The three lowest ¹P° levels of O⁶⁺, with the nucleus screened at κ = 0.15

Two electrons move in continuous space around a fixed nucleus of charge 8. In atomic units,
H = p₁²/2 + p₂²/2 − 8exp(−0.15r₁)/r₁ − 8exp(−0.15r₂)/r₂ + 1/r₁₂.
The ¹P° sector has L = 1, odd parity and symmetry in the positions of 1 and 2. Its continuum starts at E∞, the screened 1s energy of O⁷⁺. Enclose its lowest levels E₁ ≤ E₂ ≤ E₃, relative to the binding energies Bₖ = E∞ − Eₖ, taking the bound on E₄ from a homotopy.

Bounds and the final ranges are rounded outwards (lower ends down, upper ends up), but Ritz values along the path to the nearest. Gaps, shortfalls and margins come from the printed numbers, unless stated otherwise.

The start. Dropping 1/r₁₂ leaves H(0), two electrons in −8exp(−0.15r)/r. Counting nodes in interval arithmetic gives −30.81666932 ≤ E∞ ≤ −30.81666931. Every other orbital lies above −6.9, and twice that exceeds E∞, so below E∞ one electron stays in 1s. Screening raises a level by between 0 and 1.2:
orbital | Coulomb | screened ≥ | Coulomb + 1.2
2p | −8.00000 | −6.85432 | −6.80000
3p | −3.55556 | −2.48539 | −2.35556
4p | −2.00000 | −1.02584 | −0.80000
5p | −1.28000 | −0.41610 | −0.08000
6p | −0.88889 | −0.14394 | 0.31111
7p | −0.65306 | −0.03082 | 0.54694
Adding E∞, the lowest ¹P° levels of H(0) are at least −37.6710 (1s2p), −33.3021 (1s3p), −31.8426 (1s4p), −31.2328 (1s5p), −30.9607 (1s6p) and −30.8475 (1s7p).

The homotopy. H(t) = H(0) + t/r₁₂ increases with t, so a lower bound on a level holds for all later t. Each step picks a t at which level j is still under the known bound ρ on level j + 1, and bounds level j by Temple's inequality, Eⱼ ≥ ⟨H⟩ − σ²/(ρ − ⟨H⟩), for a function of 138 terms with variance σ². It starts from H(0)'s level 6, and rounds each bound down:
t | known | ⟨H(t)⟩ | σ² | new
0.695 | E₆ ≥ −30.8475 | −30.85086 | 1.15e-5 | E₅ ≥ −30.8543
1 | E₅ ≥ −30.8543 | −30.97353 | 4.88e-5 | E₄ ≥ −30.974
So the index falls from 6 to 4, and that level's Ritz value at t = 1 is −30.9735.

The lowest Ritz values along the path, in the homotopy's space of 138 terms, with – for those above E∞:
t | E₁ | E₂ | E₃ | E₄ | E₅
0 | −37.6710 | −33.3020 | −31.8425 | −31.2327 | −30.9606
0.25 | −37.1628 | −33.0832 | −31.7246 | −31.1629 | −30.9185
0.5 | −36.6741 | −32.8722 | −31.6112 | −31.0964 | −30.8793
0.75 | −36.2045 | −32.6690 | −31.5025 | −31.0332 | −30.8432
1 | −35.7537 | −32.4738 | −31.3984 | −30.9735 | –

Temple and Lehmann. Take the bound on E₄ as ρ = −30.974. No level lies between E₃ and ρ, so (H − E₃)(H + 30.974) ≥ 0. Any ψ with ⟨H⟩ < −30.974 and variance σ² then gives E₃ ≥ ⟨H⟩ − σ²/(−30.974 − ⟨H⟩). Temple's bound uses the third Rayleigh–Ritz function, and Lehmann's the function that maximizes the right-hand side, among
ψ = [w₂P(Ω) + w₁P(Ω − 2)] exp(−8r₁ − r₂) + w₂P(Ω − 2) exp(−12r₁ − 12r₂) + (1 ↔ 2),
where wⱼ = xⱼ + iyⱼ, and each P(n) is any polynomial of degree n in r₁, r₂, r₁₂ (absent for n < 0). The table gives the Ritz upper bound, that function's variance, the two lower bounds, and the gap from Lehmann to Ritz.
Ω | terms | Ritz | σ² | Temple | Lehmann | gap/B₃ | seconds
1 | 4 | −0.22 | 349 | – | – | – | 0.04
2 | 12 | −31.14 | 0.335 | −33.2 | −31.43 | 0.50 | 0.1
3 | 28 | −31.26 | 1.21 | −35.5 | −31.41 | 0.26 | 0.3
4 | 55 | −31.346 | 1.50 | −35.4 | −31.403 | 0.098 | 0.6
5 | 96 | −31.385 | 0.732 | −33.2 | −31.401 | 0.028 | 2
6 | 154 | −31.3960 | 0.189 | −31.85 | −31.3999 | 0.0067 | 3
Up to Ω = 1 the Ritz value exceeds −30.974, so no lower bound is given. Interval arithmetic certifies −31.3999 ≤ E₃ ≤ −31.3960, and the upper bound gives the scale B₃ ≈ 0.5793.

A certificate of 10 terms:
ψ = (1 − 1.12r₂ − 0.000957r₁r₂ − 0.0205r₁² + 0.106r₂³ + 0.0105r₁²r₂ + 0.000281r₁r₂r₁₂) w₂ exp(−8r₁ − r₂) + (2.7r₂ + 4.58r₁ + 2.17r₁₂) w₂ exp(−12r₁ − 12r₂) + (1 ↔ 2)
has ⟨H⟩ ≈ −31.1193 and σ² ≈ 0.0420. Subtracting 0.0420/0.1453 gives E₃ ≥ −31.409, which is 0.022 B₃ short of the upper bound. Refitting without each term in turn, with unrounded coefficients, multiplies the shortfall by 12, 18, 1.0, 1.0, 52, 1.0, 1.0, 1.0, 1.2, 1.1.

Where the slack in E₃ is. By quadrature, each range of the larger distance holds these shares of the Ritz function's probability and variance:
max(r₁, r₂) | probability at Ω = 5 | σ² at Ω = 2 | σ² at Ω = 5
below 0.06 | < 0.1% | 4.2% | 31.9%
0.06 to 0.5 | 2.2% | 74.7% | 51.9%
0.5 to 4 | 60.6% | 18.7% | 13.8%
4 to 9 | 36.9% | 2.2% | 2.1%
above 9 | 0.3% | 0.2% | 0.3%

Level 2. The lower bound on E₃, rounded down, now serves as ρ = −31.4, with
ψ = [w₂P(Ω) + w₁P(Ω − 2)] exp(−8r₁ − 3r₂) + w₂P(Ω − 2) exp(−12r₁ − 12r₂) + (1 ↔ 2).
Ω | terms | Ritz | σ² | Temple | Lehmann | gap/B₂ | seconds
1 | 4 | −31.96 | 4.14 | −39.4 | −35.9 | 2.4 | 0.05
2 | 12 | −32.43 | 0.869 | −33.28 | −32.67 | 0.14 | 0.2
3 | 28 | −32.470 | 0.158 | −32.62 | −32.499 | 0.018 | 0.3
4 | 55 | −32.4735 | 0.0139 | −32.487 | −32.4769 | 0.0021 | 0.5
5 | 96 | −32.47376 | 0.00141 | −32.4751 | −32.47414 | 2.3e-4 | 2
6 | 154 | −32.4737774 | 9.0844e-5 | −32.473863 | −32.473811 | 2.0e-5 | 3
At Ω = 2, by the unrounded values, Lehmann gives up about 0.017 in ⟨H⟩ to cut σ² from 0.869 to 0.248. So −32.473811 ≤ E₂ ≤ −32.4737774, and the upper bound gives the scale B₂ ≈ 1.657.

A certificate of 9 terms:
ψ = (1 − 0.83r₂ + 0.27r₁₂ − 0.11r₁r₂ + 0.11r₁r₁₂ − 0.24r₁₂² − 0.47r₂³ − 0.25r₂²r₁₂ + 0.21r₂r₁₂²) w₂ exp(−8r₁ − 3r₂) + (1 ↔ 2)
has ⟨H⟩ ≈ −32.4645 and σ² ≈ 0.0693. Subtracting 0.0693/1.0645 gives E₂ ≥ −32.530, which is 0.034 B₂ short of the upper bound. Refitted without each term in turn, the shortfall grows by factors of 20, 5.8, 3.2, 1.1, 1.1, 2.5, 3.4, 1.2, 1.4.

Uncertified moments of three trial functions for E₂, where a cusp is the mean logarithmic slope of ψ at contact:
function | Ritz, Ω = 2 | Lehmann, Ω = 2 | Ritz, Ω = 6
⟨r₁⟩ = ⟨r₂⟩ | 0.9252 | 0.8935 | 1.013
⟨r₁₂⟩ | 1.673 | 1.610 | 1.849
⟨1/r₁₂⟩ | 0.8373 | 0.8969 | 0.7652
cusp in r₁ (Kato's value: −8) | −8.034 | −8.007 | −8.000

Level 1. The lower bound on E₂, rounded down, now serves as ρ = −32.48, with
ψ = [w₂P(Ω) + w₁P(Ω − 2)] exp(−8r₁ − 5.9r₂) + w₂P(Ω − 2) exp(−12r₁ − 12r₂) + (1 ↔ 2).
Ω | terms | Ritz | σ² | Temple | Lehmann | gap/B₁ | seconds
0 | 1 | −32.764 | 67.8 | −272 | −272 | 48 | 0.02
1 | 4 | −35.286 | 13.0 | −40.0 | −37.2 | 0.39 | 0.03
2 | 12 | −35.698 | 3.66 | −36.9 | −35.83 | 0.027 | 0.1
3 | 28 | −35.748 | 0.517 | −35.91 | −35.759 | 0.0022 | 0.2
4 | 55 | −35.75342 | 0.0485 | −35.769 | −35.75414 | 1.5e-4 | 0.5
5 | 96 | −35.753728 | 0.00357 | −35.7549 | −35.753783 | 1.1e-5 | 1
6 | 154 | −35.7537461 | 2.21e-4 | −35.753814 | −35.7537507 | 9.3e-7 | 4
At Ω = 2, by the unrounded values, Lehmann gives up about 0.071 in ⟨H⟩ to cut σ² from 3.66 to 0.630. So −35.7537507 ≤ E₁ ≤ −35.7537461, and the upper bound gives the scale B₁ ≈ 4.937.

A certificate of 8 terms:
ψ = (r₂ − 0.34r₁r₂ + 0.32r₁r₁₂ + 1.1r₂³) w₂ exp(−8r₁ − 5.9r₂) + (0.17 − 0.23r₂) w₁ exp(−8r₁ − 5.9r₂) + (0.037 + 0.19r₁₂) w₂ exp(−12r₁ − 12r₂) + (1 ↔ 2)
has ⟨H⟩ ≈ −35.7120 and σ² ≈ 0.334. Subtracting 0.334/3.232 gives E₁ ≥ −35.816, which is 0.013 B₁ short of the upper bound. Refitted without each term in turn, the shortfall grows by factors of 49, 3.5, 3.6, 12, 15, 5.3, 1.3, 1.7.

What mattered for E₁. With the space at Ω = 5 restricted in one way at a time, the unrounded bounds lie this far from the unrounded Ritz value at Ω = 6, in units of B₁:
restriction | terms | Ritz above | Lehmann below
full space | 96 | 3.5e-6 | 7.4e-6
without exp(−12r₁ − 12r₂) | 76 | 1.6e-5 | 3.6e-5
no r₁₂ in P | 41 | 0.0014 | 0.038
even powers of r₁₂ in P | 60 | 1.8e-4 | 0.021
P linear in r₁₂ | 68 | 4.5e-5 | 0.0034
P quadratic in r₁₂ | 84 | 5.1e-6 | 2.3e-4
only the factor w₂ | 76 | 8.1e-6 | 1.3e-5

What the starting level buys:
start at t = 0 | steps in t | E₄ ≥ | margin over E₃'s upper bound, in B₃
E₄ ≥ −31.2328 | none | −31.2328 | 0.28
E₅ ≥ −30.9607 | 1 | −30.9774 | 0.72
E₆ ≥ −30.8475 | 0.695, 1 | −30.974 | 0.73

What follows. One unit of energy is about 27.211 eV, and the approximate values come from the lower ends. The last 2 columns show how far each lower bound falls short of the best upper one, divided by that level's scale.
k | Bₖ | ≈ Bₖ in eV | H(0) | Lehmann
1 | 4.9370767 to 4.9370814 | 134 | 0.39 | 9.3e-7
2 | 1.6571080 to 1.6571417 | 45.1 | 0.50 | 2.0e-5
3 | 0.5793 to 0.5833 | 15.8 | 0.77 | 0.0067
The fourth ¹P° level is bound by at most 0.16.